Boundary terms in a cluster bound for the infinite-U Hubbard model on the tetragonal lattice at n = 2/5

Spin-½ electrons move on an infinite three-dimensional lattice, and the operators c are projected so that no site is doubly occupied. The bond vectors, in the lattice basis, are of two types:
  α (in the layers): (1,0,0), (0,1,0), with t = 1
  β (between layers): (0,0,1), with t = 0.3
Each site has six bonds.

  H = −Σ_bonds t T_ij,

with T_ij = Σ_σ (c†_iσ c_jσ + h.c.) and n_i = n_i↑ + n_i↓. There are n = 2/5 electrons per site, and e is the ground-state energy per site.

Take the cluster 001 010 011 012 021 111, with sites numbered 1 to 6 in that order. Sites are named by position, so 100 is the site at (1,0,0). Which equalities between the means of equivalent operators raise its lower bound on e most, starting from equal weights?

Bounds are rounded outwards (lower ones down, upper ones up). Gaps and percentages come from the printed numbers.

Averaging a ground state over the lattice's symmetries keeps its energy and gives equivalent terms equal means. So if a cluster operator h has the same total coefficient, for each type of term, as one cell of H − μ Σ n_i, then e − 0.4μ = ⟨h⟩, which is at least the lowest level λ of h over all sectors of particle number and Sᶻ. Each bound has its own best μ, and a cluster's means refer to a mixture of the lowest states of h with the right density. The cluster has the bonds α 13 35 36, β 23 34. Equal weights give
  h = −(2/3)(T_13 + T_35 + T_36) − 0.15(T_23 + T_34) − μ[(1/6)(n_1 + n_2 + n_3 + n_4 + n_5 + n_6)],
and e ≥ −1.3844 at μ ≈ 0.08. The largest sector has 90 states. Some of the means that should agree are (uncertified)
  n_1 0.439, n_2 0.291, n_3 0.500, n_6 0.439.

Upper bounds come from trial states. Uncorrelated sites, filled at random, have energy 0. A Fermi sea with one fixed spin direction on each site (a net spin of 0.20 per site) gives e ≤ −0.8072. Separate rods holding 5/9 of the bonds, in matrix-product states of bond dimension 120, give e ≤ −0.7967. A gap is the distance from a lower bound to −0.8072, relative to the energy 0.8072 gained over the uncorrelated sites.

If operators F and G are equivalent in the lattice, a multiple of F − G may be added to h, and the best one forces ⟨F⟩ = ⟨G⟩. Below, operators are averaged over the permutations generated by (2 4) and (1 5). For the type of operator whose means disagree most, among simple ones on up to three orbitals, imposing just the most violated relation gives
  n_3 − n_2, with mean 0.209: e ≥ −1.3492.
Each step below makes such trials and keeps the best, reoptimizing all coefficients. An arrow is a translation, and ~ another symmetry.
step | F | G | their sites | ⟨F⟩, ⟨G⟩ before | both after | lower bound | its rise as a share of the starting gap
1 | n_3 | n_2 | 011 → 010 | 0.500, 0.291 | 0.441 | −1.3492 | 6.1%
2 | n_3 | n_6 | 011 → 111 | 0.441, 0.359 | 0.420 | −1.3460 | 0.6%
3 | n_3 | n_1 | 011 → 001 | 0.420, 0.360 | 0.400 | −1.3427 | 0.6%

Every step only shifts weight between terms that h already had. Rounded to three decimals, the final certificate, at μ = −0.895, adds to h
  0.337(n_3 − n_2) + 0.053(n_3 − n_6) + 0.105(n_3 − n_1).
With 0, 1, 2, … electrons the lowest levels are about 0.00, −0.84, −0.985, −0.985, −0.948, −0.68, 0.89. The proved minimum gives e ≥ −0.9848 − 0.895 × 0.4 = −1.3428. A separate certificate, not shown, has less rounded coefficients, and its own minimum over all particle numbers gives −1.3427.

Optimizing the weights of H's terms imposes 4 relations and gives −1.3427. Whole families, with S_i the spin at i and S_ij = ½ c†_i σ c_j + h.c. (σ being the Pauli matrices), add next to nothing to that. The trials were of T_ij, n_i n_j, S_i·S_j, n_k T_ij, S_k·S_ij, n_k n_i n_j and n_k S_i·S_j, alone and in combination.

The gap 0.5355 of the best bound splits among the terms of H by the difference of their uncertified means:
term | coefficient per site | mean in the bound | in the best trial state | part of the gap
T_ij on α bonds | −2 | 0.61473 | 0.38650 | 0.4565
T_ij on β bonds | −0.3 | 0.37747 | 0.11420 | 0.0790

Result: −1.3427 ≤ e ≤ −0.8072, a gap of 66%. The lower bound comes from the separate certificate for step 3.